A one-dimensional mixture of three Bose gases and two Fermi gases with contact repulsion

Spinless particles fill an infinite line, with ħ = 1, total density 1 and pair potentials λc δ(x − x′). We bound the ground-state energy per particle, E, at λ = 0.05, 0.1, 1 and 5.

Species | Density | Mass | c with A | c with B | c with C | c with D | c with E
A (boson) | 0.1 | 1 | 4 | 3 | 2 | 4 | 1
B (boson) | 0.1 | 2 | 3 | 4 | 1 | 1 | 1
C (boson) | 0.3 | 5 | 2 | 1 | 2 | 1 | 0
D (fermion) | 0.4 | 1 | 4 | 1 | 1 | – | 1
E (fermion) | 0.1 | 5 | 1 | 1 | 0 | 1 | –

Bounds on E and e(γ) are rounded outwards (lower ones down, upper ones up). Gaps come from the printed numbers.

A Lieb–Liniger gas of density n, inverse mass μ and coupling g has the energy density μn³e(γ)/2, with γ = g/(μn). Here e rises from γ at weak coupling to π²/3, and is enclosed from its integral equation, at the unrounded γ. The lowest state of any symmetry is bosonic, so this is a lower bound for any set of species that share μ and g. Split H into such pieces, where the μ's of those that hold a species add to at most its 1/mass, and the g's of those that hold a pair to at most its λc. The pieces' energies add to a lower bound. Like fermions never meet, so their coupling counts as ∞.

λ | Piece | n | μ | g | γ | e(γ) ≥ | Energy
0.05 | ABDE | 0.7 | 0.022 | 0.05 | 3.25 | 1.414 | 0.00534
0.05 | ABC | 0.5 | 0.173 | 0.05 | 0.578 | 0.4129 | 0.00446
0.05 | ACD | 0.8 | 0.0269 | 0.05 | 2.32 | 1.157 | 0.00797
0.05 | AB | 0.2 | 0.24 | 0.05 | 1.04 | 0.6593 | 0.00063
0.05 | B | 0.1 | 0.065 | 0.05 | 7.69 | 2.116 | 0.00007
0.05 | D | 0.4 | 0.9511 | ∞ | ∞ | 3.289 | 0.10010
0.05 | E | 0.1 | 0.178 | ∞ | ∞ | 3.289 | 0.00029
So E ≥ 0.1188. Unused coupling: AD 0.1.
0.1 | ABDE | 0.7 | 0.044 | 0.1 | 3.25 | 1.414 | 0.01067
0.1 | ABC | 0.5 | 0.15 | 0.1 | 1.33 | 0.7923 | 0.00743
0.1 | ACD | 0.8 | 0.05 | 0.1 | 2.50 | 1.211 | 0.01550
0.1 | AB | 0.2 | 0.23 | 0.071 | 1.54 | 0.8798 | 0.00081
0.1 | AD | 0.5 | 0.0055 | 0.029 | 10.5 | 2.347 | 0.00081
0.1 | B | 0.1 | 0.076 | 0.129 | 17.0 | 2.640 | 0.00010
0.1 | D | 0.4 | 0.9005 | ∞ | ∞ | 3.289 | 0.09478
0.1 | E | 0.1 | 0.156 | ∞ | ∞ | 3.289 | 0.00026
So E ≥ 0.1303. Unused coupling: AB 0.029, AD 0.171.
1 | ABCD | 0.9 | 0.2 | 1 | 5.56 | 1.855 | 0.1352
1 | ADE | 0.6 | 0.2 | 1 | 8.33 | 2.177 | 0.0470
1 | AD | 0.5 | 0.38 | 2 | 10.5 | 2.346 | 0.0557
1 | B | 0.1 | 0.3 | 3 | 100 | 3.162 | 0.0005
1 | D | 0.4 | 0.22 | ∞ | ∞ | 3.289 | 0.0232
So E ≥ 0.261. Unused coupling: AB 2, AC 1, BE 1, CC 1.
5 | ABCD | 0.9 | 0.2 | 3.1 | 17.2 | 2.648 | 0.1930
5 | ABDE | 0.7 | 0.2 | 1.8 | 12.9 | 2.478 | 0.0850
5 | ABD | 0.6 | 0.01 | 0.066 | 11.0 | 2.376 | 0.0026
5 | AD | 0.5 | 0.59 | 15 | 50.8 | 3.045 | 0.1123
5 | B | 0.1 | 0.09 | 15.034 | 1670 | 3.282 | 0.0001
So E ≥ 0.393. Unused coupling: AA 0.034, AB 10.034, AC 6.9, AD 0.034, AE 3.2, BC 1.9, BD 0.034, BE 3.2, CC 6.9, CD 1.9, DE 3.2.

From above, a group of species shares one Lieb–Liniger wavefunction, with μ averaged over its particles and g over its pairs. Groups that overlap are independent, and add the mean field λc n n′ for each two of their species. Separate domains divide the line; n is then the density inside one, and its energy is weighted by its share.

λ | Group | Domain (share) | n | μ | g | γ | e(γ) ≤ | Energy
0.05 | AB | 1 (1) | 0.2 | 0.75 | 0.175 | 1.17 | 0.7183 | 0.00215
0.05 | C | 1 (1) | 0.3 | 0.2 | 0.1 | 1.67 | 0.9284 | 0.00251
0.05 | D | 1 (1) | 0.4 | 1 | ∞ | ∞ | 3.290 | 0.10528
0.05 | E | 1 (1) | 0.1 | 0.2 | ∞ | ∞ | 3.290 | 0.00033
Mean field adds 0.02350, so E ≤ 0.1338.
0.1 | ABC | 1 (1) | 0.5 | 0.42 | 0.2 | 0.952 | 0.6157 | 0.01616
0.1 | D | 1 (1) | 0.4 | 1 | ∞ | ∞ | 3.290 | 0.10528
0.1 | E | 1 (1) | 0.1 | 0.2 | ∞ | ∞ | 3.290 | 0.00033
Mean field adds 0.03800, so E ≤ 0.1598.
1 | A | 1 (0.13) | 10/13 | 1 | 4 | 5.20 | 1.802 | 0.0533
1 | BC | 2 (0.87) | 40/87 | 0.275 | 1.75 | 13.8 | 2.525 | 0.0294
1 | D | 2 (0.87) | 40/87 | 1 | ∞ | ∞ | 3.290 | 0.1391
1 | E | 2 (0.87) | 10/87 | 0.2 | ∞ | ∞ | 3.290 | 0.0004
Mean field adds 0.2414, so E ≤ 0.464.
5 | A | 1 (0.13) | 10/13 | 1 | 20 | 26.0 | 2.840 | 0.0840
5 | B | 2 (0.1) | 1 | 0.5 | 20 | 40.0 | 2.985 | 0.0746
5 | C | 3 (0.23) | 30/23 | 0.2 | 10 | 38.3 | 2.973 | 0.1517
5 | E | 3 (0.23) | 10/23 | 0.2 | ∞ | ∞ | 3.290 | 0.0062
5 | D | 4 (0.54) | 20/27 | 1 | ∞ | ∞ | 3.290 | 0.3610
So E ≤ 0.678.

Method | λ = 0.05 | λ = 0.1 | λ = 1 | λ = 5
E ≥, pieces of one species (0.04 s per λ) | 0.1090 | 0.1108 | 0.115 | 0.116
E ≥, pieces of up to two species (0.2 s) | 0.1142 | 0.1216 | 0.200 | 0.261
E ≥, pieces of up to three species (0.3 s) | 0.1184 | 0.1297 | 0.246 | 0.375
E ≥, pieces of up to four species (0.3 s) | 0.1188 | 0.1303 | 0.261 | 0.393
E ≥, pieces of up to five species (0.3 s) | 0.1188 | 0.1303 | 0.261 | 0.393
E ≤, all independent | 0.1341 | 0.1609 | 0.616 | 2.617
E ≤, one group | 1.0364 | 1.0364 | 1.037 | 1.037
E ≤, all apart | 0.3157 | 0.3800 | 0.703 | 0.841
E ≤, best grouping | 0.1338 | 0.1598 | 0.464 | 0.678
best gap/upper bound | 11% | 18% | 44% | 42%